Dicke model of 4 qubits with a diamagnetic term

N = 4 qubits with Pauli matrices X, Y, Z couple to an untruncated mode through q = a + a† and y = ΣXᵢ/√N. In units of a's quantum,
H = a†a + 0.5ΣZᵢ + 0.25q² + 0.6qy.
Enclose the ground energy E over all spin sectors, and ⟨q²⟩.

Bounds and percentage ranges are rounded outwards (lower ends down, upper ends up), and product states' energies are rounded up. Gaps and percentage errors come from the printed numbers.

With |A|² = A†A, a†a = |a − a†|²/4 + q²/4 − 1/2, so the commuting coordinates x = (q, y) have the potential xᵀKx/4, with K = [2, 1.2; 1.2, 0]. The qubits' splitting is Δ = 1. If their total spin were an oscillator (Holstein–Primakoff), the squared frequencies would be the eigenvalues of diag(1, 1)(K + diag(0, 1)), so z² − 3z + 0.56 = 0 and z ≈ 0.200, 2.80. The unrounded roots estimate E as (Σ√z − 2)/2 − 2 ≈ −1.9397. A product state with ⟨X⟩ = 0, and each mode in its best Gaussian state, gives E ≤ −1.7928. Ritz's method on 405 permutation-symmetric states about it gives E ≤ −1.9225, a gain of C ≈ 0.130.

From below, subtract |A|²/4 for one operator A on each mode and each qubit, as if the ground state were a Gaussian in x.
For a: A = (a − a†) + 1.31q + 0.55y. Its commutator leaves (1.31 − 1)/2 = 0.155.
For a qubit: A = −icY + 1.07(X − y/√4) + (0.51q + 0.9y)/√4. Its own X has the weight 1.07 + (0.9 − 1.07)/4 = 1.0275, so c = 1/1.0275 ≈ 0.97324 makes the commutator supply 0.5Z. In the sum over the group, Σ(X − y/√N)² = N − y² and its cross terms cancel, so the group costs 4(c² + 1.07²)/4 ≤ 2.0921.
Let W's rows be the linear forms in x that end each A. What is left of K is
K + diag(0, 1.07²) − WᵀW = [0.0238, 0.0205; 0.0205, 0.0324].
That is positive semidefinite, with the nonzero pivots 0.024, 0.015, so E ≥ 0.155 − 2.0921 = −1.9371.

With more digits, and with parts of W left out:
restriction | lower bound | gap/C | time
no x in the mode's A (adiabatic) | −2.501 | 4.5 | 10 ms
W diagonal | −2.437 | 4.0 | 10 ms
no q in the qubits' A | −2.003 | 0.62 | 10 ms
no y in the mode's A | −2.086 | 1.3 | 10 ms
no restriction | −1.9259 | 0.026 | 10 ms
The oscillator estimate is too low by 10% to 14% of C.

Re-optimized squares give H + 0.05q² ≥ −1.8783 and H − 0.05q² ≥ −1.9791. Subtracting E ≤ −1.9225 and dividing shows 0.884 ≤ ⟨q²⟩ ≤ 1.132 in the ground state, where a's vacuum has 1.

With one thing changed, and C taken afresh in each row:
change | product state's ⟨X⟩ | its energy | oscillator estimate | E | gap/C
mode–qubit couplings × 0.25 | 0 | −1.7928932 | −1.7995777 | [−1.7995609, −1.7995566] | 6.5e-4
× 0.5 | 0 | −1.792893 | −1.820885 | [−1.820564, −1.820483] | 0.0029
× 0.75 | 0 | −1.79289 | −1.86183 | [−1.85956, −1.85896] | 0.0091
× 1.5 | 0.787 | −2.030 | unstable | [−2.279, −2.216] | 0.34
× 2 | 0.938 | −3.020 | unstable | [−3.206, −3.068] | 2.9
each N × 4 | 0 | −7.7928 | −7.9397 | [−7.9355, −7.9337] | 0.013
each N × 20 | 0 | −39.79289 | −39.93973 | [−39.93881, −39.93836] | 0.0031